A spin-6 Bose gas with collision energies 7, 2, 0, 0, 7, 2, 8: bounds for all particle numbers

N bosons of spin f = 6 share one spatial mode, so each has 13 states. With n_F the number of pairs of total spin F = 0, 2, 4, 6, 8, 10, 12,
H = 7 n₀ + 2 n₂ + 7 n₈ + 2 n₁₀ + 8 n₁₂.
Bound the ground-state energy E_N for every N, and the energy per pair e = lim 2E_N/N².

Bounds are rounded outwards (lower ones down, upper ones up), and the certificate's constant and x_F terms down. Pair fractions are rounded to sum to 1.

The energy per pair is linear in the fractions x_F of pairs with each F, and any condensate bounds it from above. In one Zeeman state the x_F are squared Clebsch–Gordan coefficients, and the energies are about 8 for |6⟩, 5.130 for |5⟩, 6.151 for |4⟩, 4.540 for |3⟩, 4.041 for |2⟩, 4.115 for |1⟩ and 4.491 for |0⟩. The lowest has x = (0, 0, 490/2431, 504/3553, 36/247, 1320/7429, 2475/7429). Among all superpositions of two Zeeman states, the following have the two lowest interior minima. The state √p |5⟩ + √(1 − p) |0⟩ has at most (118/23) p² + 4.4906 (1 − p)² + 3.0661 p(1 − p), which is at most 3.157 at p = 0.451. The state √p |4⟩ + √(1 − p) |−2⟩ has at most 6.1514 p² + 4.0409 (1 − p)² + 3.4318 p(1 − p), which is at most 3.242 at p = 0.344. Varying all 13 amplitudes gives e ≤ 2.671, with x ≈ (0.0769, 0, 0, 0.3746, 0, 0.3760, 0.1725).

For k = 1, …, 12, the rank-k multipole's square, N + 2 Σ R_k(F) n_F with the 6j symbol R_k(F) = 13{6 6 F; 6 6 k}, isn't negative. So G_k = Σ R_k(F) x_F ≥ −1/(N − 1), which tends to 0. Minimizing over the x_F under such conditions bounds e from below. Start from e ≥ 0 at x₄ = 1, and each time impose the violated one that gains most. Only the closest runners-up are named, and bounds come from the unrounded minima.
1. G₁ = (−42 x₀ − 39 x₂ − 32 x₄ − 21 x₆ − 6 x₈ + 13 x₁₀ + 36 x₁₂)/42 is −16/21 there. Imposing G₁ ≥ 0 gives e ≥ 1.235, at x₆ = 13/34 and x₁₀ = 21/34. In its place, G₄ (which was −0.37) would give 0.847, G₇ (which was −0.065) would give 0.316 and G₆ (which was −0.27) would give no gain.
2. G₂ = (770 x₀ + 609 x₂ + 280 x₄ − 105 x₆ − 370 x₈ − 275 x₁₀ + 484 x₁₂)/770 is −3/11 there. Imposing G₂ ≥ 0 gives e ≥ 1.969, at x₄ = 88/255, x₁₀ = 188/345 and x₁₂ = 43/391. In its place, G₄ (which was −0.12) would give 1.733, G₃ (which was −0.091) would give 1.533 and G₈ (which was −0.050) would give 1.274.
3. G₄ = (47124 x₀ + 17136 x₂ − 17297 x₄ − 12600 x₆ + 16542 x₈ − 1584 x₁₀ + 9801 x₁₂)/47124 is −0.122 there. Imposing G₄ ≥ 0 gives e ≥ 2.153, at x₂ ≈ 0.159, x₄ ≈ 0.142, x₁₀ ≈ 0.626 and x₁₂ ≈ 0.073. In its place, G₃ (which was −0.17) would give 2.123.
4. G₃ = (−308 x₀ − 184 x₂ + 19 x₄ + 140 x₆ + 58 x₈ − 132 x₁₀ + 121 x₁₂)/308 is −0.326 there. Imposing G₃ ≥ 0 gives e ≥ 2.652, at x₂ ≈ 0.139, x₆ ≈ 0.314, x₁₀ ≈ 0.334 and x₁₂ ≈ 0.213. In its place, G₁₀ (which was −0.057) would give 2.237.
5. G₈ = (49742 x₀ − 23902 x₂ + 17461 x₄ − 16485 x₆ + 18657 x₈ + 6193 x₁₀ + 121 x₁₂)/49742 is −0.129 there. Imposing G₈ ≥ 0 gives e ≥ 2.670, at x₀ ≈ 0.077, x₆ ≈ 0.375, x₁₀ ≈ 0.376 and x₁₂ ≈ 0.172.
All 12 now hold. As Σ x_F = 1,
7 x₀ + 2 x₂ + 7 x₈ + 2 x₁₀ + 8 x₁₂ ≥ 2.67 + 2.631 G₁ + 1.969 G₂ + 5.402 G₄ + 1.805 G₃ + 1.395 G₈ + 2.8925 x₈,
so for every N, 2.67 N(N − 1) − 13.202 N ≤ 2E_N ≤ 2.671 N(N − 1). This certificate is rounded.

Before rounding, the two sides agree within 10⁻⁵, so no condensate beats the best one found by more than that, while the mean over all pair states is 54/13. Unrounded, the best condensate has, for k ≤ 8, G₁ ≈ 0, G₂ ≈ 0, G₃ ≈ 0, G₄ ≈ 0, G₅ ≈ 0, G₆ ≈ 0.37, G₇ ≈ 0, G₈ ≈ 0.

At finite N, the bounds on E_N are:
N | ≥ (same certificate) | ≥ (linear program at this N) | ≤ (diagonalization) | ≤ (condensate)
4 | −10.4 | 2.4 | 7.7 | 16.1
5 | −6.4 | 6.1 | 15.6 | 26.8
6 | 0.4 | 11.5 | 25.5 | 40.1
8 | 21.9 | 30.2 | 55.4 | 74.8
9 | 36.7 | 43.4 | 75.0 | 96.2